Lattice gas on a chain with the infinite-range repulsion 81(2/3)ʳ, altered at short range

Each site of an infinite chain holds at most one classical particle, and every pair at distance r costs V(r) = 81(2/3)ʳ, except that V(2) = 24 and V(3) = 36. Bound the least energy per site, E₀, over all configurations of density θ = 4/9, 5/11, 1/2 or 2/3.

Bounds, including those on the terms of a sum, are rounded outwards (lower ones down, upper ones up) after allowing for numerical error, so even a round value can move by one in the last place. Gaps come from the printed bounds.

Number the particles along the chain. The distance from one to its k-th successor is an integer with mean k/θ. If a potential U is convex, Jensen's inequality says that it costs least when that distance takes only the two nearest integers. Summing over k gives Hubbard's lower bound.

Here V = 54, 24, 36, 16, 32/3, 64/9, … is not convex, as its second difference is −32 at r = 3. The greatest convex U below V differs from it in U(3) = 176/9 and U(4) = 136/9.

Another bound treats distances below R exactly, by a linear program over the frequencies of R-site windows. The positive tail can be dropped, or kept as a convex potential by extending it linearly inwards. For R = 4 the extension is 32, 80/3 and 64/3 at r = 1, 2 and 3, which leaves 22, −8/3 and 44/3 for the windows. Hubbard's bound on the convex part is then added to theirs.

At θ = 4/9, k = 1 to 4 cost at least (3U(2) + U(3))/4 ≥ 22.8888, (U(4) + U(5))/2 ≥ 12.8888, (U(6) + 3U(7))/4 ≥ 5.3333 and U(9) ≥ 2.1069 per particle. Each further 4 in k adds 9 to the distances, and all those terms add at least 1.4361. The sum, times θ, gives E₀ ≥ 19.846. The most even pattern, 101010100 repeated, has E ≤ 21.872. Repeating 101010101010101000 does better, with E ≤ 20.537. So Hubbard's bound leaves a gap of 3.4% of that energy. The table gives the lower bounds from windows, with their gaps.

R | tail dropped | tail kept
4 | 9.333 (55%) | 19.945 (2.9%)
6 | 15.555 (24%) | 20.290 (1.2%)
8 | 18.320 (11%) | 20.422 (0.56%)
10 | 19.550 (4.8%) | 20.500 (0.18%)

So 20.500 ≤ E₀ ≤ 20.537.

At θ = 5/11, k = 1 to 5 cost at least (4U(2) + U(3))/5 ≥ 23.1111, (3U(4) + 2U(5))/5 ≥ 13.3333, (2U(6) + 3U(7))/5 ≥ 5.6888, (U(8) + 4U(9))/5 ≥ 2.3176 and U(11) ≥ 0.9364 per particle. Each further 5 in k adds 11 to the distances, and all those terms add at least 0.6597. The sum, times θ, gives E₀ ≥ 20.930. The most even pattern, 10101010100 repeated, has E ≤ 22.668. Domains that repeat 101010101010101000 on 9/11 and 10 on 2/11 of the chain do better, with E ≤ 21.603. So Hubbard's bound leaves a gap of 3.1%.

R | tail dropped | tail kept
4 | 9.818 (55%) | 21.092 (2.4%)
6 | 16.363 (24%) | 21.375 (1.1%)
8 | 19.272 (11%) | 21.482 (0.56%)
10 | 20.565 (4.8%) | 21.546 (0.26%)

So 21.546 ≤ E₀ ≤ 21.603.

At θ = 1/2, k = 1 costs at least U(2) = 24 per particle. Each further step in k adds 2 to the distances, and all those terms add at least 27.911. The sum, times θ, gives E₀ ≥ 25.955. The most even pattern, 10 repeated, has E ≤ 26.401. No period of up to 18 sites does better. So Hubbard's bound leaves a gap of 1.7%.

R | tail dropped | tail kept
4 | 12.000 (55%) | 26.399 (0.0076%)
6 | 19.999 (24%) | 26.399 (0.0076%)
8 | 23.555 (11%) | 26.399 (0.0076%)
10 | 25.135 (4.8%) | 26.399 (0.0076%)

So 26.399 ≤ E₀ ≤ 26.401.

At θ = 2/3, k = 1 to 2 cost at least (U(1) + U(2))/2 = 39 and U(3) ≥ 19.5555 per particle. Each further 2 in k adds 3 to the distances, and all those terms add at least 28.6081. The sum, times θ, gives E₀ ≥ 58.109. The most even pattern, 110 repeated, has E ≤ 69.369. Repeating 111010 does better, with E ≤ 64.100. So Hubbard's bound leaves a gap of 9.3%.

R | tail dropped | tail kept
4 | 42.000 (34%) | 63.590 (0.80%)
6 | 53.555 (16%) | 64.035 (0.10%)
8 | 59.876 (6.6%) | 64.035 (0.10%)
10 | 62.159 (3.0%) | 64.093 (0.011%)

So 64.093 ≤ E₀ ≤ 64.100.

The linear programs took 0.6 s.